At which order in the interaction does each density-matrix bound fail? Selenoformaldehyde (H₂CSe), (10e, 9o)

The model geometry is planar C2v, with these bond lengths in Å: C–Se 1.74; each C–H 1.10. Angle: H1–C–H2 116°. H is the Coulomb Hamiltonian of 10 electrons in the 9 active orbitals of a ¹A₁ CASSCF/cc-pVDZ solution, with 16 inner orbitals (9 a₁, 1 a₂, 3 b₁, 3 b₂) kept full. The orbitals listed are the canonical Hartree–Fock orbitals of this H. This finite model is defined by its integrals in double precision, and its lower bounds say nothing about the continuum.

Orbitals (C2v labels; main atomic weights):
1 (a₁): σ(C–Se, C–H); C 2s 53%, H 1s 31%
2 (b₂): σ(C–H); C 2p 56%, H 1s 38%
3 (a₁): σ(C–Se); C 2p 50%, Se 4p 37%
4 (b₁): π(C–Se); Se 4p 60%, C 2p 39%
5 (b₂): Se 4p
6 (b₁): π*(C–Se); C 2p 60%, Se 4p 39%
7 (a₁): σ*(C–Se); Se 4p 41%, C 2s 30%
8 (a₁): σ*(C–Se, C–H); H 1s 48%, C 2p 27%
9 (b₂): σ*(C–H); H 1s 55%, C 2p 40%

The determinant Φ with occupations |222220000⟩ lies at −2438.7997 hartree. E is H's lowest singlet eigenvalue, in millihartree (mEh) from there, and −E will be called the correlation energy. Now let F be Φ's Fock operator and H(λ) = F + λ(H − F), with integrals again in double precision. E(λ) is its lowest singlet eigenvalue minus ⟨Φ|H(λ)|Φ⟩. How do the lower bounds on E(λ)/λ² depend on λ?

Energy bounds are rounded outwards (lower ones down, upper ones up). The gaps and percentages that follow come from the printed numbers.

⟨H⟩ is linear in the one- and two-electron density matrices (the moments), so its minimum under conditions that every state obeys is a lower bound, here certified in interval arithmetic. The minimizing moments are called the optimum. With annihilators a, occupations n = a†a and their total N, ⟨B†B⟩ ≥ 0 for any linear combination B of monomials aa (D), a†a† (Q) or a†a (G). For aaa (T1) or a†aa (T2), the three-electron terms cancel in ⟨B†B + BB†⟩ ≥ 0. The moments are spin-invariant, and obey the sum rules ⟨X(N − 10)⟩ = ⟨XS_z⟩ = 0 for X = 1 or a†a.

The orbital energies are −915, −629, −566, −385, −326, 109, 449, 633, 646 mEh. As λ → 0, E/λ² tends to the MP2 energy. In it, moving electrons i,j → a,b gives −c(x² + y² − xy)/Δ, with the repulsion integrals x = (i,a|j,b) and y = (i,b|j,a), the rise Δ in orbital energies, and c = 1, 2 or 4 orderings of the indices. The largest terms are:
4,4 → 6,6: (4,6|4,6) = 122, so −122²/988 = −15.1
3,4 → 6,7: (3,6|4,7) = −9 and (3,7|4,6) = −77, so −4×(9² + 77² − 9×77)/1509 = −14.1
3,4 → 6,8: (3,6|4,8) = 4 and (3,8|4,6) = 50, so −4×(4² + 50² − 4×50)/1693 = −5.5
2,3 → 8,9: (2,8|3,9) = 29 and (2,9|3,8) = 66, so −4×(29² + 66² − 29×66)/2474 = −5.3
2,2 → 9,9: (2,9|2,9) = 115, so −115²/2550 = −5.2
1,2 → 7,9: (1,7|2,9) = 65 and (1,9|2,7) = 29, so −4×(65² + 29² − 65×29)/2639 = −4.8
1,4 → 6,7: (1,6|4,7) = 19 and (1,7|4,6) = 53, so −4×(19² + 53² − 19×53)/1858 = −4.7
From unrounded integrals, all terms add up to −90.52 (uncertified).

Bounds on E/λ², from above by the numerically exact full-CI state Ψ, with each gap as a share of that correlation energy. Pauli caps each spin orbital at one electron, and – was not solved. At λ = 2, the lowest state is no longer one that resembles Φ.
λ | weight of Φ | upper | D+Pauli | DQ | DG | DQG | DQG+T1 | DQG+T1+T2
1/32 | 0.99995 | −90.82 | −84852 (93329%) | −483 (432%) | −105.63 (16%) | −100.82 (11%) | −93.56 (3.0%) | –
1/16 | 0.99979 | −91.13 | −43289 (47402%) | −485 (432%) | −106.09 (16%) | −101.26 (11%) | −93.88 (3.0%) | –
1/8 | 0.9992 | −91.8056 | −22586 (24502%) | −490 (434%) | −107.09 (17%) | −102.18 (11%) | −94.58 (3.0%) | −91.8080 (0.0026%)
1/4 | 0.9965 | −93.3053 | −12275 (13056%) | −499 (435%) | −109.43 (17%) | −104.30 (12%) | −96.20 (3.1%) | −93.3184 (0.014%)
1/2 | 0.9845 | −97.0855 | −7062 (7174%) | −527 (443%) | −115.48 (19%) | −109.73 (13%) | −100.49 (3.5%) | −97.1653 (0.082%)
1 | 0.912 | −109.476 | −4294 (3822%) | −702 (541%) | −135.2 (23%) | −127.46 (16%) | −115.32 (5.3%) | −110.034 (0.51%)
2 | 0.000 | −221.77 | −2659 (1099%) | −1259 (468%) | −257.6 (16%) | −242.9 (9.5%) | −231.93 (4.6%) | −225.03 (1.5%)
−1/2 | 0.9878 | −87.2743 | −11025 (12533%) | −474 (443%) | −100.86 (16%) | −96.44 (11%) | −90.66 (3.9%) | −87.3265 (0.060%)
−1 | 0.948 | −86.947 | −6303 (7149%) | −804 (825%) | −105.35 (21%) | −98.67 (13%) | −92.91 (6.9%) | −87.296 (0.40%)
seconds at λ = 1 | – | – | 0.2 | 0.2 | 0.3 | 0.3 | 0.6 | 5.7

If a gap in E goes as λᵖ, then doubling λ multiplies the gap in E/λ² by 2ᵖ⁻².
conditions | λ | p
D+Pauli | 1/32 to 1/16 | 2 + log₂(43197.87/84761.18) = 1.0
DQ | 1/32 to 1/16 | 2 + log₂(393.87/392.18) = 2.0
DG | 1/32 to 1/16 | 2 + log₂(14.96/14.81) = 2.0
DQG | 1/32 to 1/16 | 2 + log₂(10.13/10.00) = 2.0
DQG+T1 | 1/32 to 1/16 | 2 + log₂(2.75/2.74) = 2.0
DQG+T1+T2 | 1/8 to 1/4 | 2 + log₂(0.0131/0.0024) = 4.4
To judge by these couplings: D+Pauli fails already at first order; DQ, DG, DQG and DQG+T1 get the second-order (MP2) term wrong; DQG+T1+T2 has an error that falls much faster than λ².

An eigenvalue is the least value of a condition's mean square over B with coefficients of norm 1. These are uncertified, like the moments below (– if above −10⁻⁵).
λ | 1/8 | 1/4 | 1/2 | 1 | 2 | −1/2 | −1
G at the DQ optimum | −0.037 | −0.14 | −0.50 | −1.7 | −2.9 | −0.37 | −1.8
T1 at the DQG optimum | −0.00008 | −0.00035 | −0.0016 | −0.0097 | −0.065 | −0.00087 | −0.0032
T2 at the DQG optimum | −0.00013 | −0.00057 | −0.0026 | −0.014 | −0.10 | −0.0014 | −0.0064

At λ = 1/4, the DQ optimum violates G, for example on orbitals 8 [σ*(C–Se, C–H)] and 9 [σ*(C–H)]. Take B₁ = a†₈↑a₉↓ and B₂ = a†₉↑a₈↓.
rounded mean of | Ψ | DQ
B₁†B₁ = (1−n₈↑)n₉↓ = n₉↓ − n₈↑n₉↓ | 0.0004 | −0.0010
B₂†B₂ = n₈↓(1−n₉↑) = n₈↓ − n₈↓n₉↑ | 0.0004 | −0.0010
B₁†B₂ = a†₉↓a₈↑a†₉↑a₈↓ = −a†₉↑a†₉↓a₈↓a₈↑ | −0.0001 | −0.0025
The last column's −0.0010 for B₁ is already impossible, and the cross term makes it worse. For B = B₁ + B₂, ⟨B†B⟩ = −0.0010 − 0.0010 − 2×0.0025 = −0.0070, against 0.0006 in Ψ.

At λ = 1/4, the DQG optimum violates T1, for example on orbitals 1 [σ(C–Se, C–H)], 3 [σ(C–Se)], 6 [π*(C–Se)], 7 [σ*(C–Se)] and 8 [σ*(C–Se, C–H)]. Take B₁ = a₇↑a₆↓a₃↑ and B₂ = a₈↑a₆↓a₁↑ (braces are anticommutators).
rounded mean of | Ψ | DQG
{B₁†, B₁} = n₃↑n₆↓n₇↑ + (1−n₃↑)(1−n₆↓)(1−n₇↑) = 1 − n₃↑ − n₆↓ − n₇↑ + n₃↑n₆↓ + n₃↑n₇↑ + n₆↓n₇↑ | 0.00031 | 0.00024
{B₂†, B₂} = n₁↑n₆↓n₈↑ + (1−n₁↑)(1−n₆↓)(1−n₈↑) | 0.00026 | 0.00007
{B₁†, B₂} = [n₆↓ + (1−n₆↓)]a†₃↑a†₇↑a₈↑a₁↑ = a†₃↑a†₇↑a₈↑a₁↑ | −0.00022 | −0.00021
In the last column the cross term's size exceeds the Cauchy–Schwarz limit √(0.00024×0.00007) = 0.00013. For B = B₁ + B₂, ⟨B†B + BB†⟩ = 0.00024 + 0.00007 − 2×0.00021 = −0.00011, against 0.00013 in Ψ.

At λ = 1/4, the DQG optimum violates T2, for example on orbitals 1 [σ(C–Se, C–H)], 3 [σ(C–Se)] and 7 [σ*(C–Se)]. Take B₁ = a†₁↓a₇↑a₃↑ and B₂ = a†₁↓a₇↑a₁↑.
rounded mean of | Ψ | DQG
{B₁†, B₁} = (1−n₁↓)n₃↑n₇↑ + n₁↓(1−n₃↑)(1−n₇↑) = n₁↓ − n₁↓n₃↑ − n₁↓n₇↑ + n₃↑n₇↑ | 0.00031 | 0.00017
{B₂†, B₂} = n₁↑(1−n₁↓)n₇↑ + (1−n₁↑)n₁↓(1−n₇↑) | 0.00016 | −0.00001
{B₁†, B₂} = [(1−n₁↓)n₇↑ − n₁↓(1−n₇↑)]a†₃↑a₁↑ = −(n₁↓ − n₇↑)a†₃↑a₁↑ | 0.00016 | 0.00015
The last column's −0.00001 for B₂ is already impossible, and the cross term makes it worse. For B = B₁ − B₂, ⟨B†B + BB†⟩ = 0.00017 − 0.00001 − 2×0.00015 = −0.00014, against 0.00015 in Ψ.

At λ = 2, the DQ optimum violates G, for example on orbitals 1 [σ(C–Se, C–H)] and 7 [σ*(C–Se)]. For B = a†₇↑a₁↑, B†B = n₁↑(1−n₇↑) = n₁↑ − n₁↑n₇↑ has the mean 0.732 in Ψ, but −0.656 in that optimum.

At λ = −1, the DG optimum violates Q, for example on orbitals 1 [σ(C–Se, C–H)], 4 [π(C–Se)] and 6 [π*(C–Se)]. Take B₁ = a†₆↑a†₆↓, B₂ = a†₄↑a†₄↓ and B₃ = a†₁↑a†₁↓.
rounded mean of | Ψ | DG
B₁†B₁ = (1−n₆↑)(1−n₆↓) = 1 − n₆↑ − n₆↓ + n₆↑n₆↓ | 0.9633 | 0.9493
B₂†B₂ = (1−n₄↑)(1−n₄↓) = 1 − n₄↑ − n₄↓ + n₄↑n₄↓ | 0.0123 | 0.0137
B₃†B₃ = (1−n₁↑)(1−n₁↓) = 1 − n₁↑ − n₁↓ + n₁↑n₁↓ | 0.0014 | 0.0024
B₁†B₂ = a₆↓a₆↑a†₄↑a†₄↓ = a†₄↑a†₄↓a₆↓a₆↑ | 0.1056 | 0.1209
B₁†B₃ = a₆↓a₆↑a†₁↑a†₁↓ = a†₁↑a†₁↓a₆↓a₆↑ | 0.0197 | 0.0543
B₂†B₃ = a₄↓a₄↑a†₁↑a†₁↓ = a†₁↑a†₁↓a₄↓a₄↑ | 0.0025 | 0.0018
For B = B₁ − 4B₂ − 4B₃, the last column gives ⟨B†B⟩ = 0.9493 + 16×0.0137 + 16×0.0024 − 8×0.1209 − 8×0.0543 + 32×0.0018 = −0.1371, against 0.2601 in Ψ.

The DQ gap is 23 times the DG gap with repulsion (λ = 1), and 39 times it with attraction (λ = −1).